The lowest D level of four bosons on a centre of charge 18: Temple's bound with correlated Gaussians

Four identical spinless bosons of unit mass and charge −1 move around a fixed charge Z = 18. In the continuum and in atomic units, H = Σᵢ(pᵢ²/2 − 18/rᵢ) + Σᵢ<ⱼ 1/rᵢⱼ. The sector D has L = 2 and even parity, with multiplets at E₁ ≤ E₂ ≤ …. Enclose E₁.

Bounds and ranges are rounded outwards (lower ends down, upper ends up), with c and η rounded up, and ρ − U and ρ − E₁ down. The tables' gaps and shares come from the printed numbers.

Without repulsion D begins with 1s³3d at −504; 1s³4d at −496.125. With hydrogenic orbitals of charge ζ, the repulsion in 1s³3d D is, in Slater integrals, 3F⁰(1s,1s) + 3F⁰(1s,3d) + 3G²(1s,3d)/5 = (15/8 + 5457/16384 + 243/327680)ζ ≤ 2.2089ζ. So E₁ ≤ (14/9)(ζ² − 36ζ) + 2.2089ζ, or −465.023 at ζ = 17.29. Temple's inequality needs a proved ρ ≤ E₂ above the trial energy U, and −496.125 falls 31 short of this one. Bazley's inequality 1/r₁₂ ≥ P(P r₁₂ P)⁻¹P gives solvable Hamiltonians below H, where P projects on pairs from a set of hydrogenic and compact Slater-type orbitals. All omitted orbitals of each l are lowered to the first of them (marked ≥) and feel no repulsion, so the lowest state that uses one is infinitely degenerate, and caps every bound.
orbitals | states | cap (core + omitted orbitals) | E₁ ≥ | E₂ ≥
no repulsion | – | – | −504 | −496.125
1s, 3d–4d | 31 | S + ≥5d at −467.80 | −474.10 | −468.61
1s, 3d–4d + 2 compact | 77 | S + ≥5d at −462.12 | −468.42 | −462.93
1s, 3d–4d + 5 compact | 411 | S + ≥5d at −460.73 | −467.02 | −461.53
1s, 3d–5d + 9 compact | 3145 | S + ≥6d at −458.34 | −466.54 | −461.05
1s, 3d–5d + 25 compact | 80201 | S + ≥6d at −457.98 | −466.07 | −460.61
We take ρ = −460.61.

Let ψ be a normalized sum of Gaussians exp(−Σ aᵢⱼ rᵢ·rⱼ) times (uₓ + iu_y)(vₓ + iv_y), with u and v linear in the rᵢ, projected on D. Put U = ⟨H⟩, R = (H − U)ψ and σ = ‖R‖. No spectrum lies between E₁ and ρ, so ⟨(H − E₁)(H − ρ)⟩ ≥ 0, which is Temple's E₁ ≥ U − σ²/(ρ − U). Gaussians lack cusps, so it can pay to discount R at high momenta. Inserting a weight 1/(H + c) > 0 replaces σ² by (ρ + c)⟨R,(H + c)⁻¹R⟩. Split H into kinetic and potential energy, T + V. In this sector H ≥ −466.07, so a dilation gives 0.9T + V ≥ −466.07/0.9. Hence H + c ≥ 0.1(T + 40) for c = 521.9 ≥ 0.1 × 40 + 466.07/0.9. As (ρ + c)/0.1 ≤ 613, the weighted bound is E₁ ≥ U − 613η/(ρ − U), for any η ≥ ⟨R,(T + 40)⁻¹R⟩. In ball arithmetic, with gaps relative to a binding energy of about 12.5:
Gaussians | U | ρ − U | σ² | Temple | η | weighted | its gap | seconds
1 | −431.21 | not positive | 91100 | no bound | 32.4 | no bound | – | 0.2
8 | −464.75 | 4.14 | 27000 | −6987 | 0.624 | −557.2 | 740% | 2.1
30 | −465.506 | 4.89 | 9110 | −2329 | 0.0401 | −470.54 | 40% | 11
80 | −465.5494 | 4.93 | 2730 | −1020 | 0.00266 | −465.881 | 2.7% | 46
200 | −465.55193 | 4.94 | 728 | −613 | 1.51×10⁻⁴ | −465.5707 | 0.15% | 250
450 | −465.552052 | 4.94 | 207 | −507.5 | 3.50×10⁻⁵ | −465.55640 | 0.035% | 960

To get η, use 1/(T + 40) ≤ 2.61 Σ t·exp(−tT) over t = 0.01, 0.001, …. For three of the bases, here is ⟨R,exp(−tT)R⟩ with its rounded share of the sum. At all smaller t it's replaced by σ².
t | eight Gaussians | 80 Gaussians | 450 Gaussians
0.01 | 3.19 (13%) | 0.00613 (6.0%) | 6.70×10⁻⁵ (5.0%)
0.001 | 62.8 (26%) | 0.224 (22%) | 0.00394 (29%)
10⁻⁴ | 831 (35%) | 3.37 (33%) | 0.0510 (38%)
10⁻⁵ | 4320 (18%) | 21.6 (21%) | 0.236 (18%)
10⁻⁶ | 14900 (6.2%) | 104 (10%) | 0.759 (5.7%)
10⁻⁷ | – | 431 (4.2%) | 2.50 (1.9%)
10⁻⁸ | – | – | 9.06 (0.68%)
the rest | 27000 (1.3%) | 2730 (3.0%) | 207 (1.7%)

The last bound loses 613 × 3.50×10⁻⁵/4.94 = 0.00434, where Temple's loses 207/4.94 = 41.9. Down the ladder the residual's effective kinetic energy σ²/η runs 2800, 43000, 230000, 1.0×10⁶, 4.8×10⁶, 5.9×10⁶, against ⟨T⟩ ≈ 466. The earlier U lie 1.1, 1.3, 1.1, 1.0 and 0.81 times their η above the last U, whereas the bound has to allow for an error of 124η. The weighted bound first beats the comparison's −466.07 at 80 Gaussians. With ρ = −496.125 or −468.61 there would be no bound. Choosing the share of T and c afresh, the last gap would be 0.063% with ρ = −462.93, 0.042% with ρ = −461.53, 0.038% with ρ = −461.05 and 0.032% if ρ reached −460.08, a separate upper bound on E₂.

Thus −465.55640 ≤ E₁ ≤ −465.552052, with the lower bound from the weighted column at 450 Gaussians. The D continuum starts at the lowest S level of three bosons, which a separate calculation puts in [−453.0545, −453.0544]. So E₁ is bound by 12.4975 to 12.5020. By Eckart, at most (U − E₁)/(ρ − E₁) ≤ 0.00435/4.94 ≤ 8.9×10⁻⁴ of ψ's weight is in other levels. Uncertified, ψ has ⟨rᵢ⟩ = 0.2403, ⟨rᵢⱼ⟩ = 0.4168, ⟨1/rᵢ⟩ = 13.448 and ⟨1/rᵢⱼ⟩ = 6.190, so ⟨V⟩ = −72 × 13.448 + 6 × 6.190 ≈ −931.1.

The same method at other charges:
Z | ρ without repulsion | ρ with Bazley's | Gaussians | U | η | weighted
4 | −24.5 | −17.4505 | 450 | −17.3555355 | 2.85×10⁻⁶ | no bound
6 | −55.125 | −43.941 | 450 | −44.0518266 | 4.28×10⁻⁶ | −44.05396
10 | −153.125 | −133.81 | 450 | −134.7754057 | 7.80×10⁻⁶ | −134.77705